The C1–C2 π bond order in the anthracene radical anion from energy bounds alone

The anthracene radical anion, C₁₄H₁₀⁻, has the SMILES c1ccc2cc3ccccc3cc2c1 when neutral, whose order numbers its heavy atoms. It is held planar, with these (y, z) in Å and their images under y → −y and z → −z: C1 (0.70, −3.70), C3 (−1.40, −2.49), C4 (−0.73, −1.24), C5 (−1.40, 0). Hydrogens lie on the outer bisectors, with C–H = 1.09 Å. Ĥ is the Coulomb Hamiltonian of 15 π electrons (80 more are frozen) in 10 orbitals: π₁² π₂² π₃² π₄² π₅² π₆² π₇² π₈¹ of Hartree–Fock (ROHF) in 6-31G, and the lowest 2 of the 6 virtual π combinations closest to the STO-3G space. Its rounded integrals define a finite-basis problem, not the continuum one. Energies are in mEh, with totals counted from E(ROHF) = −535.767 Eh. The spin-averaged Fock levels are π₁ −380, π₂ −337, π₃ −257, π₄ −242 (15% each on C12 and C5), π₅ −186, π₆ −160, π₇ −92 (20% each on C12 and C5), π₈ 117 (21% each on C12 and C5), π₉ 362 and π₁₀ 379. Percentages are uncertified weights of orbitals on atoms and, below, of vectors in excitations i → a of the ROHF determinant (only the largest are listed).

ψ is the lowest of 830 ²B₃u states (in D₂h), and A is the C1–C2 π bond order, ½(u†v + v†u) summed over spin, for their atomic p_x orbitals u and v, averaged over its D₂h images. Operators are projected on these states. Atomic orbitals are the valence STO-3G functions, projected on all valence π orbitals, inactive ones included, and Löwdin-orthogonalized. Enclose ⟨A⟩ in ψ from the concavity of the lowest energy of Ĥ + λA, using a sharp floor under the second level and these trial states, found anew at each λ in fixed orbitals: configuration interaction truncated by excitation rank. Bounds are rounded outwards. Widths are taken from the printed bounds; other table entries, intermediate steps and diagnostics use unrounded values.

As exceptions, the worked example's bounds on ⟨A⟩, its δ, each λ* and ratios quoted in the text come from the printed numbers. The Ritz bound U is rounded up, and Temple's L down.

Shell by shell, ROHF gives 2×0.0367 (π₁) + 2×0.1055 (π₂) + 2×0.1524 (π₃) − 2×0.0158 (π₄) − 2×0.0466 (π₅) + 2×0.1065 (π₆) − 2×0.0499 (π₇) + 0.0461 (π₈) ≈ 0.624. A's spectrum lies between A₋ = −0.45 and A₊ = 0.98. With ψ as a trial state, the lowest ²B₃u level of Ĥ + λ(A − 0.62) obeys E₀(λ) ≤ E₀(0) + λ(⟨A⟩ − 0.62). So ⟨A⟩ is enclosed by a Ritz bound U ≥ E₀(0) and Temple's L = E − σ²/(β − E) ≤ E₀(±λ), where E and σ are a trial state's mean energy and spread. β is the second level (at λ = 0, 81% π₃ → π₈) rounded down, and is proved by an untimed Cholesky factorization after lifting the lowest state. λ is in mEh.

CISD (97 functions) has U = −31.33. At λ = 200, L = −35.326 − 45.470²/(212 + 35.326) ≈ −43.69, so ⟨A⟩ ≥ 0.62 + (−43.69 + 31.33)/200 ≈ 0.55. At λ = −200, L = −35.373 − 42.143²/(247 + 35.373) ≈ −41.67, so ⟨A⟩ ≤ 0.62 + (−31.33 + 41.67)/200 ≈ 0.68.
λ | E | σ | β | L | ⟨A⟩
−1000 | −103.83 | 77.2 | 193 | −123.89 | ≤ 0.72
−500 | −53.08 | 52.4 | 243 | −62.36 | ≤ 0.69
−200 | −35.37 | 42.1 | 247 | −41.67 | ≤ 0.68
−100 | −32.46 | 40.6 | 242 | −38.46 | ≤ 0.70
−50 | −31.66 | 40.3 | 238 | −37.70 | ≤ 0.75
0 | −31.34 | 40.5 | 234 | −37.52 | –
50 | −31.52 | 41.1 | 229 | −37.99 | ≥ 0.48
100 | −32.23 | 42.1 | 224 | −39.14 | ≥ 0.54
200 | −35.33 | 45.5 | 212 | −43.69 | ≥ 0.55
500 | −59.90 | 64.8 | 166 | −78.50 | ≥ 0.52
1000 | −157.39 | 118 | 22 | −234.77 | ≥ 0.41

Summed over excited states, the uncertified curvature −E₀″(0) is χ = 2×0.0942²/267 (81% π₃ → π₈) + 2×0.122²/333 (46% π₅ → π₉) + 2×0.0487²/376 (35% π₆ → π₁₀) + 2×0.0519²/468 (23% π₅ π₇ → π₈ π₁₀) + … ≈ 0.000214. If the uncertainty δ = U − L(0) = 6.19 and χ stayed constant, ±λ would give a width of 2δ/λ + χλ, which is least, 0.10, at λ* = √(12.38/0.000214) ≈ 240. Of the actual 0.13, rounding aside, about 52% comes from the errors of L, 38% from curvature and the rest from the error of U.

For each trial space, trying round λ in a range set by λ*, the excitation gap and A's spread, and with the width in units of 0.00293, the distance from ROHF's 0.62387 to the uncertified true 0.62094:
trial | dimension | ms each | δ | λ* | best λ tried | lower | upper | width
ROHF | 1 | <0.1 | 110 | 1000 | ±500 | 0.19 | 0.92 | 250
CIS | 9 | 0.1 | 100 | 970 | 500, −1000 | 0.29 | 0.82 | 180
CISD | 97 | 0.4 | 6.2 | 240 | ±200 | 0.55 | 0.68 | 44
CISDT | 372 | 6 | 2.1 | 140 | 100, −200 | 0.588 | 0.651 | 22
CISDTQ | 706 | 33 | 0.028 | 16 | ±20 | 0.6173 | 0.6245 | 2.5

From CISD to CISDTQ, δ shrinks 220-fold and the width 18-fold. Every interval contains the ROHF value, 0.62387, so the direction of the correlation shift is not decided. Of the uncertified shift, −0.00293, changes of occupation (chiefly π₅ −0.015, π₆ −0.026, π₇ −0.021, π₉ +0.033 and π₁₀ +0.034) supply −0.00395. The other 0.00102 is off-diagonal, A_pq times the density matrix, with its largest terms from π₃–π₈ (2×0.0838×(−0.0121) ≈ −0.0020), π₅–π₉ (2×0.0711×0.00882 ≈ 0.0013) and π₂–π₆ (2×0.106×0.00361 ≈ 0.00077).